Anticommutation bounds for the Kitaev–Heisenberg model on a pair of 5-rings joined through a linking site

With Pauli matrices X, Y, Z on 11 sites, H is the sum of
−4XᵢXⱼ − YᵢYⱼ − ZᵢZⱼ on i–j = 1–11, 3–4, 6–7, 8–9
−XᵢXⱼ − 4YᵢYⱼ − ZᵢZⱼ on i–j = 1–2, 4–5, 6–10, 7–8
−XᵢXⱼ − YᵢYⱼ − 4ZᵢZⱼ on i–j = 1–5, 2–3, 6–11, 9–10
Bound its lowest eigenvalue E₀.

Bounds, including those on the stars' eigenvalues, are rounded outwards (lower ones down, upper ones up). Percentages come from the printed bounds.

The 36 terms alone give E₀ ≥ −12×4 − 24×1 = −72. If strings P anticommute in pairs, (Σ cP)² = Σ c². Split H into such groups, and add up their minima:
  −4X₁X₁₁ − 4Y₁Y₂ − 4Z₁Z₅ ≥ −√48
  −Y₁Y₁₁ − X₆X₁₁ ≥ −√2
  −Z₁Z₁₁ − X₁X₂ − Y₁Y₅ ≥ −√3
  −4X₃X₄ − 4Y₄Y₅ ≥ −√32
  −Y₃Y₄ − 4Z₂Z₃ ≥ −√17
  −Z₃Z₄ − Y₂Y₃ ≥ −√2
  −4X₆X₇ − 4Y₆Y₁₀ − 4Z₆Z₁₁ ≥ −√48
  −Y₆Y₇ − Z₇Z₈ ≥ −√2
  −Z₆Z₇ − X₆X₁₀ − Y₆Y₁₁ ≥ −√3
  −4X₈X₉ − 4Z₉Z₁₀ ≥ −√32
  −Y₈Y₉ − X₇X₈ ≥ −√2
  −Z₈Z₉ − 4Y₇Y₈ ≥ −√17
  −Z₁Z₂ − X₂X₃ ≥ −√2
  −X₄X₅ ≥ −1
  −Z₄Z₅ − X₁X₅ ≥ −√2
  −Z₆Z₁₀ − Y₉Y₁₀ ≥ −√2
  −X₉X₁₀ ≥ −1
So E₀ ≥ −2×√48 − 7×√2 − 2×√3 − 2×√32 − 2×√17 − 2×1 ≥ −48.780.

Halving some terms between two groups does better:
  −4X₁X₁₁ − 4Y₁Y₂ − 4Z₁Z₅ ≥ −√48
  −Y₁Y₁₁ − Z₁Z₂ − X₁X₅ ≥ −√3
  −Z₁Z₁₁ − X₁X₂ − Y₁Y₅ ≥ −√3
  −2X₃X₄ − 4Y₄Y₅ ≥ −√20
  −2X₃X₄ − 4Z₂Z₃ ≥ −√20
  −0.5Y₃Y₄ − Z₄Z₅ ≥ −√1.25
  −0.5Y₃Y₄ − X₂X₃ ≥ −√1.25
  −0.5Z₃Z₄ − X₄X₅ ≥ −√1.25
  −0.5Z₃Z₄ − Y₂Y₃ ≥ −√1.25
  −4X₆X₇ − 4Y₆Y₁₀ − 4Z₆Z₁₁ ≥ −√48
  −Y₆Y₇ − Z₆Z₁₀ − X₆X₁₁ ≥ −√3
  −Z₆Z₇ − X₆X₁₀ − Y₆Y₁₁ ≥ −√3
  −2X₈X₉ − 4Y₇Y₈ ≥ −√20
  −2X₈X₉ − 4Z₉Z₁₀ ≥ −√20
  −0.5Y₈Y₉ − X₇X₈ ≥ −√1.25
  −0.5Y₈Y₉ − Z₇Z₈ ≥ −√1.25
  −0.5Z₈Z₉ − X₉X₁₀ ≥ −√1.25
  −0.5Z₈Z₉ − Y₉Y₁₀ ≥ −√1.25
So E₀ ≥ −2×√48 − 4×√3 − 4×√20 − 8×√1.25 ≥ −47.618.

Or split H into stars, each with half of each of one site's bonds. Their lowest eigenvalues are at least −3.916 for {1,6} and −3.071 for {2,3,4,5,7…11}, so E₀ ≥ −35.471.

From above, take a stabilizer state with X₁X₁₁ = X₃X₄ = X₆X₇ = X₈X₉ = X₁X₂ = X₄X₅ = X₆X₁₀ = X₇X₈ = X₁X₅ = X₆X₁₁ = +1. Then X₂X₃ = X₃X₄·X₁X₂·X₄X₅·X₁X₅ = +1 and X₉X₁₀ = X₆X₇·X₈X₉·X₆X₁₀·X₇X₈ = +1. The other 24 terms average 0, as each anticommutes with one of these (Y₁Y₁₁ with X₁X₂, Z₁Z₁₁ with X₁X₂, Y₃Y₄ with X₄X₅, Z₃Z₄ with X₄X₅, Y₆Y₇ with X₆X₁₀, Z₆Z₇ with X₆X₁₀, Y₈Y₉ with X₇X₈, Z₈Z₉ with X₇X₈, …). So E₀ ≤ −4×4 − 8×1 = −24.

A Lanczos vector on 2048 states certifies E₀ ≤ −30.78232. Relative to that upper bound, the groups are 55% off, the stars 15% and the stabilizer state 22%. A moment bound minimizes ⟨H⟩ requiring only ⟨O†O⟩ ≥ 0, for O in the span of 1 and:
  the 33 single Paulis (165 moments after symmetry): no gain over −72
  the 36 terms, knowing only which anticommute (Lovász): E₀ ≥ −46.742, 52% off
  the terms, with their true products (540 moments): E₀ ≥ −34.195, 11% off
  + all strings on a site or bond (1236 moments, 0.5 s): E₀ ≥ −33.057, 7.4% off
  + products of touching terms (4887 moments, 23 s): E₀ ≥ −30.996, 0.69% off

Uncertified means of each type of term:
term | Lovász | last relaxation | a ground state
XX on 1–11, 3–4, 6–7, … | 0.585 | 0.558 | 0.507
YY on 1–11, 3–4, 6–7, … | 0.585 | −0.043 | −0.148
ZZ on 1–11, 3–4, 6–7, … | 0.585 | 0.278 | 0.428
XX on 1–2, 4–5, 6–10, … | 0.657 | 0.157 | 0.018
YY on 1–2, 4–5, 6–10, … | 0.657 | 0.522 | 0.486
ZZ on 1–2, 4–5, 6–10, … | 0.657 | 0.189 | 0.398
XX on 1–5, 2–3, 6–11, … | 0.707 | 0.273 | 0.192
YY on 1–5, 2–3, 6–11, … | 0.707 | −0.102 | −0.096
ZZ on 1–5, 2–3, 6–11, … | 0.707 | 0.670 | 0.732